Ground-state bootstrap of coupled anharmonic modes

On the whole of ℝ², with ħ = 1, H = 0.5p_x² + 0.125p_y² + V and
  V = −x² + 0.5x⁴ + 0.5y² + 0.25y⁴ + 0.5x + 0.5x²y + 0.1x³.
Bound the ground energy E₀ on both sides.

Bounds, including derived ones, are rounded outwards (lower ones down, upper ones up). Widths, growth factors and percentages come from the printed numbers, and keep two significant digits.

The partial derivatives of V are
  V_x = 2x³ + 0.3x² + xy − 2x + 0.5
  V_y = y³ + 0.5x² + y
Stationarity, ⟨[H, O]⟩ = 0, gives
  O = xp_x: ⟨p_x²⟩ = 2⟨x⁴⟩ + 0.3⟨x³⟩ + ⟨x²y⟩ − 2⟨x²⟩ + 0.5⟨x⟩
  O = yp_y: ⟨p_y²⟩ = 4⟨y⁴⟩ + 2⟨x²y⟩ + 4⟨y²⟩
  O = p_x: 2⟨x³⟩ + 0.3⟨x²⟩ + ⟨xy⟩ − 2⟨x⟩ + 0.5 = 0
  O = p_y: ⟨y³⟩ + 0.5⟨x²⟩ + ⟨y⟩ = 0
So E₀ = ⟨ε⟩, with ε = 1.5x⁴ + 0.75y⁴ + 0.25x³ + 1.25x²y − 2x² + y² + 0.75x.

Every state has ⟨O†O⟩ ≥ 0, and the ground state also has ⟨O†[H, O]⟩ ≥ 0, as O cannot lower its energy. For O = ∂_x + W, with a polynomial W, these are ⟨P⟩ ≥ 0 and ⟨N⟩ ≥ 0, where
  P = xV_x + W² − W_x, N = ½V_xx − 2WV_x + 0.5W_x² + 0.125W_y², and likewise in the other variables, with their own ⟨p²⟩ from above as the first term of P.

From below:
  O = ∂_x + 0.7 + 0.2x − 0.2y − 0.6x² − 0.1y²: P₁ = 2.36x⁴ + 0.12x²y² + 0.01y⁴ + 0.06x³ + 1.24x²y − 0.04xy² + 0.04y³ − 2.8x² − 0.08xy − 0.1y² + 1.98x − 0.28y + 0.29
  O = ∂_y + 0.2 + 0.1x + 2.1y + 0.6x² − 0.6y²: P₂ = 0.36x⁴ − 0.72x²y² + 4.36y⁴ + 0.12x³ + 4.52x²y − 0.12xy² − 2.52y³ + 0.25x² + 0.42xy + 8.17y² + 0.04x + 2.04y − 2.06
  ε − 0.5P₁ − 0.125P₂ = 0.275x⁴ + 0.03x²y² + 0.2y⁴ + 0.205x³ + 0.065x²y + 0.035xy² + 0.295y³ − 0.63125x² − 0.0125xy + 0.02875y² − 0.245x − 0.115y + 0.1125
This equals −0.39 + vᵀGv, where the positive pivots of G's Gaussian elimination show that it is a sum of squares:
  v = (y², x², y, x, 1), G = [0.2, 0.015, 0.1475, 0.0175, −0.07; 0.015, 0.275, 0.0325, 0.1025, −0.35; 0.1475, 0.0325, 0.16875, −0.00625, −0.0575; 0.0175, 0.1025, −0.00625, 0.06875, −0.1225; −0.07, −0.35, −0.0575, −0.1225, 0.5025], pivots ≈ 0.20, 0.27, 0.058, 0.017, 0.011
Hence E₀ ≥ −0.39.

From above:
  O = ∂_x + 2x − 0.3y: N₃ = −8x⁴ + 1.2x³y − 1.2x³ − 3.82x²y + 0.6xy² + 11x² − 1.2xy − 1.7x + 0.8y + 1.01125
  O = ∂_y − 0.3x + 2.9y: N₄ = 0.6xy³ − 5.8y⁴ + 0.3x³ − 2.9x²y + 0.6xy − 4.3y² + 1.59625
  −ε − 0.212N₃ − 0.202N₄ + 0.119V_x + 0.057V_y = 0.196x⁴ − 0.2544x³y − 0.1212xy³ + 0.4216y⁴ + 0.1818x³ + 0.14564x²y − 0.1272xy² + 0.057y³ − 0.2678x² + 0.2522xy − 0.1314y² − 0.6276x − 0.1126y − 0.4773275
This equals −1.1 + vᵀGv:
  v = (y², xy, x², y, x, 1), G = [0.4216, −0.0606, −0.083, 0.0285, 0.06, −0.13; −0.0606, 0.166, −0.1272, −0.1236, −0.013, 0.15; −0.083, −0.1272, 0.196, 0.08582, 0.0909, −0.24; 0.0285, −0.1236, 0.08582, 0.1286, −0.0239, −0.0563; 0.06, −0.013, 0.0909, −0.0239, 0.2122, −0.3138; −0.13, 0.15, −0.24, −0.0563, −0.3138, 0.6226725], pivots ≈ 0.42, 0.16, 0.057, 0.032, 0.030, 0.046
Hence E₀ ≤ 1.1.

Give weight 1 to x and y and weight 2 to each momentum. Both conditions, for all O up to a total weight, and stationarity, for products of two such O, form a semidefinite program in the moments. Its least and greatest ⟨H⟩ bound E₀, and its duals are checked exactly. The width between the bounds is relative to the zero-point energy, E₀ − min V ≈ 1.42.

constraints | free moments | lower | upper | width | seconds
⟨V⟩ with position moments only | 14 | −1.4265 | none | — | 0.02
weight 2, without ⟨O†[H, O]⟩ ≥ 0 | 11 | −0.31 | none | — | 0.03
weight 2 (8 operators) | 17 | −0.31 | 0.66 | 0.68 | 0.04
weight 3 (16 operators) | 35 | −0.030 | 0.11 | 0.099 | 0.1
weight 4 (30 operators) | 52 | −0.00830 | −0.0007 | 0.0054 | 0.6
weight 5 (50 operators) | 85 | −0.0081046 | −0.008072 | 2.3×10⁻⁵ | 3
weight 6 (80 operators) | 115 | −0.00810311 | −0.00810304 | 4.9×10⁻⁸ | 15

Trial states give E₀ ≤ 0.009 (Hartree product) and E₀ ≤ −0.00810309 (44 oscillator states a variable). The bootstrap's upper bound passes the first at weight 4.

With constraints left out at weight 5, each bound's distance from the opposite end of the best interval, [−0.00810311, −0.00810309], grows by the factor in brackets:

restriction | lower | upper
momenta appear in no product | −0.0125 (×2900) | 0.40 (×13000)
no product of two momenta | −0.008158 (×36) | −0.00710 (×32)
⟨O†O⟩ only without momenta | −0.00821 (×71) | −0.00715 (×31)
⟨O†[H, O]⟩ ≥ 0 only to weight 4, stationarity kept | −0.00830 (×130) | −0.0007 (×240)
⟨O†O⟩ only to weight 4 | −0.008136 (×22) | −0.00771 (×13)

The same constraints bound other means. The further columns are uncertified.

mean of | certified at weight 5 | a loose optimum at weight 2, without ⟨O†[H, O]⟩ ≥ 0 | Hartree product state
x | [−0.84766, −0.84759] | −0.19 | −0.84
y | [−0.32903, −0.32900] | −0.36 | −0.33
x² | [1.09619, 1.09628] | 1.26 | 1.08
y² | [0.30571, 0.30573] | 0.34 | 0.30
xy | [0.32254, 0.32259] | 0.16 | 0.28
x⁴ | [2.15155, 2.15176] | 1.76 | 2.10
p_x² | [0.83115, 0.83129] | 0.21 | 0.83

The covariance of x and y is in [0.04363, 0.04374], so they are correlated. A Gaussian with variances 0.26 and 0.18, centred at (−0.92, −0.33), gives E₀ ≤ 0.0768, above the best upper bound by 6.0% of the zero-point energy. The harmonic approximation min V + ½Σω, with min V ≈ −1.426 and ω ≈ 0.68, 2.62, gives 0.224, which is provably too high.